Delsarte–Yudin and Cohn–Woo three-point bounds for 17 particles on the sphere S⁶ with the image-screened repulsion 1/r − 1/√(r² + 2.25)

N = 17 classical particles lie on the unit sphere in ℝ⁷, and r is the chord between two. The energy E sums 1/r − 1/√(r² + 2.25) over all 136 pairs, and E₀ is its minimum.

Bounds are rounded outwards (lower ones down, upper ones up). The percentages that pairs and triples leave or close come from the printed bounds.

Write 1/r − 1/√(r² + 2.25) as f(t), with t = x·y = 1 − r²/2. The zonal polynomials of S⁶ are P₁ = t, P₂ = (7t² − 1)/6, P₃ = (3t³ − t)/2, P₄ = (33t⁴ − 18t² + 1)/16, … By the addition theorem, each structure factor S_k = 1 + (2/17) Σ_pairs P_k(t) is a sum of squares. For h = Σ c_k P_k,
E = 144.5 c₀ − 8.5 h(1) + Σ_pairs (f − h) + 8.5 Σ_(k≥1) c_k S_k,
so E₀ ≥ 144.5 c₀ − 8.5 h(1) if h ≤ f and c₁, c₂, … ≥ 0.

Where should h touch f? The uniform moments are ⟨t^j⟩ = 0, 1/7, 0, 1/21, … If S₁ to S_m vanished, a particle's 16 partners would have Σ t^j = 17⟨t^j⟩ − 1 = −1, 10/7, −1, −4/21, … up to j = m. Rule m, the Gauss or Radau quadrature for these sums, puts w partners at each root t of a polynomial. As f's derivatives are nonnegative, its Hermite interpolant there is an h ≤ f. Each has c_k ≥ 0, and proves E₀ ≥ 8.5 Σ w f. The last column is the rule's own 1 + Σ w P_(m+1)(t), which no real configuration can make negative. All entries are calculated from the unrounded t and w.
m | polynomial | t (w) | f(t) | lower bound | S_(m+1)
1 | 16t + 1 | −1/16 (16) | 0.2079 | 28.27 | −1.6
2 | (t + 1)(35t − 1) | −1 (1.42), 1/35 (14.58) | 0.1000, 0.2291 | 29.598 | −0.62
3 | 21t² + 14t − 1 | −0.732 (2.56), 0.065 (13.44) | 0.1190, 0.2386 | 29.848 | 1.9
At m = 4, the rule has a root outside (−1, 1). Rule 3 has S₅ = 1.4, S₆ = 0.45, S₇ = 0.97, S₈ = 1.1, S₉ = 1.1, and nothing negative up to k = 16, so by duality those degrees add nothing.

For an explicit h of degree 3, round the nodes to −0.7, −0.7, 0.1, 0.1 (doubled where h is tangent). Calculated unrounded and shown to 5 decimals, f's divided differences are
order 0: 0.12162, 0.12162, 0.24845, 0.24845
order 1: 0.08505, 0.15854, 0.29139
order 2: 0.09186, 0.16607
order 3: 0.09276
h = 0.12162 + 0.08505(t + 0.7) + 0.09186(t + 0.7)² + 0.09276(t + 0.7)²(t − 0.1)
= 0.22162 + 0.24612t + 0.21245t² + 0.09276t³
= 0.25197 + 0.27704 P₁ + 0.1821 P₂ + 0.06184 P₃.
Here f − h = (t + 0.7)²(t − 0.1)² f⁽⁴⁾(ξ)/24 ≥ 0, h(1) = 0.773 and E₀ ≥ 29.83.

Could real particles follow rule 3? Call its shells A, B. The polynomials ℓ_a = Σ ℓ_ak P_k that are 1 on shell a and 0 on the others are 0.0817 − 1.255 P₁, 0.9183 + 1.255 P₁. Sums of their products would be uniform averages, so a pair in shell c, at t, would carry 17 Σ ℓ_ak ℓ_bk P_k(t)/n_k − ℓ_a(1)δ_bc − ℓ_b(1)δ_ac triangles with the other sides a and b, where n_k = 1, 7 counts harmonics. The table uses the unrounded t and ℓ.
ab on c | Gram determinant | count
AA on A | −1.39 | −0.339
AB on A | −0.005 | 1.901
BB on A | 0.45 | 11.538
AA on B | −0.005 | 0.362
AB on B | 0.45 | 2.199
BB on B | 0.988 | 10.239
The count is negative for AA on A. The count is positive, although a negative determinant forbids the triangle, for AB on A and AA on B. About one particle, each of its B partners would see others at azimuthal cosines −0.739 (×2.199), 0.061 (×10.239), so (from the unrounded values) their structure factors on S⁵ would start 0, 0, 0.18, 1.87, 1.44, 0.34.

For three distinct particles x, y, z let u = x·y, v = x·z, p = y·z − uv and q = (1 − u²)(1 − v²). The zonal polynomials of the azimuths about x become Q₀ = 1, Q₁ = p, Q₂ = (6p² − q)/5, Q₃ = (8p³ − 3pq)/5, Q₄ = (80p⁴ − 48p²q + 3q²)/35, Q₅ = (24p⁵ − 20p³q + 3pq²)/7, … Averaged over triples, M_k[i, j] = 15⟨u^i v^j Q_k⟩ + ⟨u^(i+j) (1 − u²)^k⟩ is positive semidefinite, by the same addition theorem, and the Gram determinant requires q ≥ p². A semidefinite program adds this up to total degree D, and interval arithmetic verifies its bound.
D | moments | nearest shells t (w) with w > 0.06, uncertified | lower bound | seconds
6 | 22 | −1 (0.4), −0.65 (2.1), 0.01 (8.3), 0.14 (5.2) | 29.887 | 0.1
8 | 40 | −0.81 (1.9), −0.09 (5.9), 0.11 (7.9), 0.36 (0.4) | 29.9592 | 0.5
10 | 66 | −1 (0.3), −0.78 (1.4), −0.51 (0.5), −0.02 (9.6), 0.19 (4.2) | 29.9670 | 0.5
12 | 101 | …, −0.92 (0.3), −0.74 (1.4), −0.2 (1.1), 0.01 (10.5), 0.25 (2.4) | 29.9737 | 2.5
14 | 146 | …, −0.76 (1.5), −0.41 (0.3), −0.003 (11.1), 0.17 (1.1), 0.28 (1.6) | 29.9754 | 8.5
16 | 203 | …, −0.54 (0.2), −0.17 (0.5), 0.01 (11.2), 0.23 (1), 0.29 (1.2) | 29.9757 | 40

The best of 1000 numerical descents has, numerically, 2 kinds of site (15 + 2). Its pairs lie at t = −1 (×1), −0.809 (×15), 0 (×105), 0.309 (×15), where f = 0.1000, 0.1129, 0.2220, 0.3259 (at the unrounded t). Its verified energy gives 29.9757 ≤ E₀ ≤ 29.9965. Random positions average 36.821, so the correlation energy (the amount that the upper bound saves) is 6.825. Pairs alone leave 2.2% of the correlation energy. Triples close 26.3% of that at D = 6, 74.9% at D = 8, 80.1% at D = 10, 84.6% at D = 12, 85.8% at D = 14 and 86.0% at D = 16, leaving 0.30%.

At D = 8 the gain over pairs (uncertified) falls to 72% without M₀, 28% without M₁ and 64% without M₂. It stays above 95% without any one of q ≥ p², M₃ and M₄. At D = 16, S₁ to S₅ are 0, 0.0055, 0.020, 2.2, 0.80 in the relaxed optimum (where 0 means under 10⁻⁴) and 0, 0.015, 0, 2.2, 0.82 in the trial. On the trial, the certificate's slack comes from M₂ (98%) and smaller terms (2%). No pair's slack can exceed the gap, so interval bounds on it show that a ground state has every r in [0.32, 0.42] or [0.78, 2].